Kambe's coupling scheme for a Heisenberg magnet on a graph of six sites and eleven bonds

Site i has spin sᵢ and spin vector Sᵢ (ħ = 1). Find the lowest eigenvalue E₀, and the fields h at which the magnetization jumps when −hΣᵢ Sᵢᶻ is added, for
  (a) H = 4S₁·S₄ + 4S₁·S₅ + 3S₁·S₆ + 4S₂·S₄ + 4S₂·S₅ + 3S₂·S₆ + 4S₃·S₄ + 4S₃·S₅ + 3S₃·S₆ + 3S₄·S₆ + 3S₅·S₆, with all spins 1/2
  (b) H = S₁·S₄ + S₁·S₅ + 3S₁·S₆ + S₂·S₄ + S₂·S₅ + 3S₂·S₆ + S₃·S₄ + S₃·S₅ + 3S₃·S₆ + 3S₄·S₆ + 3S₅·S₆, with all spins 1/2
  (c) H = 5S₁·S₄ + 5S₁·S₅ + 3S₁·S₆ + 5S₂·S₄ + 5S₂·S₅ + 3S₂·S₆ + 5S₃·S₄ + 5S₃·S₅ + 3S₃·S₆ + 3S₄·S₆ + 3S₅·S₆, with all spins 1/2
  (d) H = S₁·S₄ + S₁·S₅ + 2S₁·S₆ + S₂·S₄ + S₂·S₅ + 2S₂·S₆ + S₃·S₄ + S₃·S₅ + 2S₃·S₆ + 2S₄·S₆ + 2S₅·S₆, with all spins 1/2

(a) Let A = S₂ + S₃, B = S₁ + A, C = S₄ + S₅, D = B + C, S = D + S₆. Then
  H = 4B·C + 3D·S₆ = −2B² − 2C² + (1/2)D² + (3/2)S² − 9/8.
These squares commute, a group of spin p has the square p(p + 1), and only the triangle rule ties their spins. For each spin of each group, keep the least sum of the terms within it, with the spins of its two parts that reach it:
  For A, spin 0 gives 0; 1 gives 0
  For B, spin 1/2 from (1/2, 0) gives −3/2; 3/2 from (1/2, 1) gives −15/2
  For C, spin 0 gives 0; 1 gives −4
  For D, spin 1/2 from (3/2, 1) gives −15/2 − 4 + 3/8 = −89/8; 3/2 from (3/2, 1) gives −15/2 − 4 + 15/8 = −77/8; 5/2 from (3/2, 1) gives −15/2 − 4 + 35/8 = −57/8
  For S, spin 0 from (1/2, 1/2) gives −89/8; 1 from (1/2, 1/2) gives −89/8 + 3 = −65/8; 2 from (3/2, 1/2) gives −77/8 + 9 = −5/8; 3 from (5/2, 1/2) gives −57/8 + 18 = 87/8

So E₀ = −89/8 − 9/8 = −49/4, at total spin 0. Every square is at its own optimum. The slopes of the lower convex hull of the last line are the fields: the magnetization jumps to 1 at h = 3, to 2 at h = 15/2 and to 3 at h = 23/2.

(b) With the same groups,
  H = B·C + 3D·S₆ = −(1/2)B² − (1/2)C² − D² + (3/2)S² − 9/8.
The least partial sums are
  For A, spin 0 gives 0; 1 gives 0
  For B, spin 1/2 from (1/2, 0) gives −3/8; 3/2 from (1/2, 1) gives −15/8
  For C, spin 0 gives 0; 1 gives −1
  For D, spin 1/2 from (3/2, 1) gives −15/8 − 1 − 3/4 = −29/8; 3/2 from (3/2, 1) gives −15/8 − 1 − 15/4 = −53/8; 5/2 from (3/2, 1) gives −15/8 − 1 − 35/4 = −93/8
  For S, spin 0 from (1/2, 1/2) gives −29/8; 1 from (3/2, 1/2) gives −53/8 + 3 = −29/8; 2 from (5/2, 1/2) gives −93/8 + 9 = −21/8; 3 from (5/2, 1/2) gives −93/8 + 18 = 51/8

So E₀ = −29/8 − 9/8 = −19/4, at total spin 0 or 1. Minimizing each square separately would give −51/4, 168% too low. The magnetization jumps to 2 at h = 1 and to 3 at h = 9.

(c) With the same groups,
  H = 5B·C + 3D·S₆ = −(5/2)B² − (5/2)C² + D² + (3/2)S² − 9/8.
The least partial sums are
  For A, spin 0 gives 0; 1 gives 0
  For B, spin 1/2 from (1/2, 0) gives −15/8; 3/2 from (1/2, 1) gives −75/8
  For C, spin 0 gives 0; 1 gives −5
  For D, spin 1/2 from (3/2, 1) gives −75/8 − 5 + 3/4 = −109/8; 3/2 from (3/2, 1) gives −75/8 − 5 + 15/4 = −85/8; 5/2 from (3/2, 1) gives −75/8 − 5 + 35/4 = −45/8
  For S, spin 0 from (1/2, 1/2) gives −109/8; 1 from (1/2, 1/2) gives −109/8 + 3 = −85/8; 2 from (3/2, 1/2) gives −85/8 + 9 = −13/8; 3 from (5/2, 1/2) gives −45/8 + 18 = 99/8

So E₀ = −109/8 − 9/8 = −59/4, at total spin 0. Every square is at its own optimum. The magnetization jumps to 1 at h = 3, to 2 at h = 9 and to 3 at h = 14.

(d) With the same groups,
  H = B·C + 2D·S₆ = −(1/2)B² − (1/2)C² − (1/2)D² + S² − 3/4.
The least partial sums are
  For A, spin 0 gives 0; 1 gives 0
  For B, spin 1/2 from (1/2, 0) gives −3/8; 3/2 from (1/2, 1) gives −15/8
  For C, spin 0 gives 0; 1 gives −1
  For D, spin 1/2 from (3/2, 1) gives −15/8 − 1 − 3/8 = −13/4; 3/2 from (3/2, 1) gives −15/8 − 1 − 15/8 = −19/4; 5/2 from (3/2, 1) gives −15/8 − 1 − 35/8 = −29/4
  For S, spin 0 from (1/2, 1/2) gives −13/4; 1 from (3/2, 1/2) gives −19/4 + 2 = −11/4; 2 from (5/2, 1/2) gives −29/4 + 6 = −5/4; 3 from (5/2, 1/2) gives −29/4 + 12 = 19/4

So E₀ = −13/4 − 3/4 = −4, at total spin 0. Minimizing each square separately would give −8, 100% too low. The magnetization jumps to 1 at h = 1/2, to 2 at h = 3/2 and to 3 at h = 6.